Bounds from closed walks for the Hubbard model on the diamond chain at n = 1

Spin-½ electrons move on an infinite one-dimensional lattice with sites A, B and C in each cell. Each cell's bonds, with the far end's cell offset in brackets, are A–B, A–C, B–A(1), C–A(1). Coordination numbers are 4 for A, and 2 for B and C.

  H = −Σ_bonds t T_ij + Σ_sites U d_i,

with T_ij = Σ_σ (c†_iσ c_jσ + h.c.), n_i = n_i↑ + n_i↓ and d_i = n_i↑ n_i↓. Here t = 1 and U = 16. There is n = 1 electron per site, and e is the ground-state energy per site. What do closed walks prove about e and ⟨d⟩?

Bounds are rounded outwards (lower ones down, upper ones up), and quadrature weights so that they add up to 1. Gaps come from the printed bounds, as does the percentage after “at least”, which is rounded down.

The Langer–Mattis bound. The lattice is bipartite, with A on one side and B and C on the other, so averaging over particle–hole conjugation makes every ⟨n_iσ⟩ = ½. Then b_iσ = (2n_i,−σ − 1)c_iσ has {b, b†} = 1 and ⟨{c, b†}⟩ = 0, so c and b obey Pauli's principle as two orbitals would. Since d = (c†b + b†c)/4 + n_σ/2, H is quadratic in them apart from U/4 per site, and a level ε of the hopping matrix gives the block [[ε, 2], [2, 0]] for each spin. Filling the negative levels gives
  e ≥ 4 − avg √(ε² + 16),
where avg is the mean over that matrix's spectrum. The Fermi sea in a staggered magnetic field ±Δ has ⟨d_i⟩ = ¼ − m_i², m_i being its staggered shift of ⟨n_i↑⟩. With |U|m² ≥ 2Δm − Δ²/|U|,
  e ≤ 4 + Δ²/16 − avg √(ε² + Δ²).

At wave number k the levels solve ε³ − (4 + 4 cos k)ε = 0. Let w count the walks of j steps to each site. Then Σw², averaged over the start, is M_2j = avg ε^2j.
  From A, by j:
    1: 1 on B(−1), C(−1), B, C. Σw² = 4.
    2: 4 on A; 2 on A(−1), A(1). Σw² = 24.
    3: 6 on B(−1), C(−1), B, C; 2 on B(−2), C(−2), B(1), C(1). Σw² = 160.
    4: 24 on A; 16 on A(−1), A(1); 4 on A(−2), A(2). Σw² = 1120.
    5: 40 on B(−1), C(−1), B, C; 20 on B(−2), C(−2), B(1), C(1); 4 on B(−3), C(−3), B(2), C(2). Σw² = 8064.
    6: 160 on A; 120 on A(−1), A(1); 48 on A(−2), A(2); 8 on A(−3), A(3). Σw² = 59136.
  From B (and likewise C), by j:
    1: 1 on A, A(1). Σw² = 2.
    2: 2 on B, C; 1 on B(−1), C(−1), B(1), C(1). Σw² = 12.
    3: 6 on A, A(1); 2 on A(−1), A(2). Σw² = 80.
    4: 12 on B, C; 8 on B(−1), C(−1), B(1), C(1); 2 on B(−2), C(−2), B(2), C(2). Σw² = 560.
    5: 40 on A, A(1); 20 on A(−1), A(2); 4 on A(−2), A(3). Σw² = 4032.
    6: 80 on B, C; 60 on B(−1), C(−1), B(1), C(1); 24 on B(−2), C(−2), B(2), C(2); 4 on B(−3), C(−3), B(3), C(3). Σw² = 29568.
So M_2 = (4 + 2 × 2)/3 = 8/3, M_4 = (24 + 2 × 12)/3 = 16, M_6 = (160 + 2 × 80)/3 = 320/3, M_8 = (1120 + 2 × 560)/3 = 2240/3, M_10 = 5376 and M_12 = 39424.

In x = ε², the square root has negative even derivatives and positive odd ones. So Gauss's quadrature overestimates its mean, and Radau's, with an extra node at x = 0, underestimates it.
  One Gauss node, at M_2: e ≥ 4 − √(8/3 + 16) ≥ −0.3205.
  One Radau node, at M_4/M_2 = 6 with weight M_2²/M_4 = 4/9, and Δ = 7.8: 4 + 3.8025 − (5/9) × 7.8 − (4/9)√(6 + 60.84) gives e ≤ −0.1644.
More nodes are zeros of the orthogonal polynomials P_(j+1) = εP_j − a_j P_(j−1), with a_j = 8/3, 10/3, 1.2, 2.8, 10/7, 18/7. Each sum is of weight × square root, and its bound is certified from unrounded values.
  Gauss, to M_6: 5x² − 36x + 16 = 0 at 0.47590 and 6.72410; 0.64938 × 4.05905 + 0.35062 × 4.76698 ≈ 4.30726, so e ≥ −0.3073.
  Radau, to M_8, Δ = 7.8: x² − 10x + 20 = 0 at 2.76393 and 7.23607; 0.46667 × 7.80000 + 0.26666 × 7.97521 + 0.26667 × 8.25082 ≈ 7.96694, so e ≤ −0.1644.
  Gauss, to M_10: 7x³ − 80x² + 212x − 32 = 0 at 0.16053, 3.82699 and 7.44105; 0.54053 × 4.02002 + 0.23216 × 4.45275 + 0.22731 × 4.84160 ≈ 4.30724, so e ≥ −0.3073.
  Radau, to M_12, Δ = 7.8: x³ − 14x² + 56x − 56 = 0 at 1.50604, 4.89008 and 7.60388; 0.42857 × 7.80000 + 0.19047 × 7.89595 + 0.19048 × 8.10741 + 0.19048 × 8.27308 ≈ 7.96694, so e ≤ −0.1644.
Walks of 16, 24 or 32 steps give −0.3073 ≤ e ≤ −0.1644, in <0.1 s. By Radau's rule the lower formula is at most −0.3072.

Anderson's bound instead spreads one cell of H − μN over equivalent terms of an operator h on the sites A0 B0 C0 A1 B1 C1, numbered from 1, and takes its lowest level over all particle numbers. Sites are named by position, so B1 is site B of cell 1. The best weights, at μ = 8, round to
  h = −0.884(T_12 + T_13)/2 − 1.969(T_24 + T_34)/2 − 1.147(T_45 + T_46)/2 − 0.175 d_1 + 16.175 d_4 + 29.898(d_2 + d_3)/2 + 2.102(d_5 + d_6)/2 + 0.087 n_1 − 8.087 n_4 − 14.948(n_2 + n_3)/2 − 1.052(n_5 + n_6)/2.
With 0, 1, 2, … electrons the lowest levels are about 0.00, −9.27, −17.01, −23.54, −24.15, −24.651, −24.651, −24.652, −24.15, −23.55, −17.01, −9.27, 0.00. The proved minimum gives e ≥ [−24.6521 + 8 × 3]/3 ≥ −0.2174. A separate certificate, not shown, has less rounded coefficients, and its own minimum over all particle numbers gives −0.2172.
Below, U varies, and the best bounds' gap is relative to |upper bound|.
U | Langer–Mattis | cluster | upper bound | gap
4 | −0.7514 | −0.7108 | −0.5569 | 28%
8 | −0.5209 | −0.4193 | −0.3169 | 32%
16 | −0.3073 | −0.2172 | −0.1644 | 32%
32 | −0.1630 | −0.1089 | −0.0830 | 31%
64 | −0.0829 | −0.0543 | −0.0416 | 31%
The cluster is better in every row. At large U the two formulas tend to −(16/3)/|U| and −(8/3)/|U|.

At U = 16, a matrix-product state of bond dimension 100 improves the upper bound to −0.1991, so at least 24% of the gap between the two 32-step bounds lies on the upper side. Thus −0.2172 ≤ e ≤ −0.1991. The lower bound comes from the separate certificate for the cluster. Since e is concave in U with slope ⟨d⟩, the chord to U = 32 gives ⟨d⟩ ≥ (−0.1089 + 0.1991)/16 ≥ 0.005, and that to U = 8 gives ⟨d⟩ ≤ (−0.1991 + 0.4193)/8 ≤ 0.028. Uncertified, the lower formula's slope is 0.016, and the best trial state has 0.012.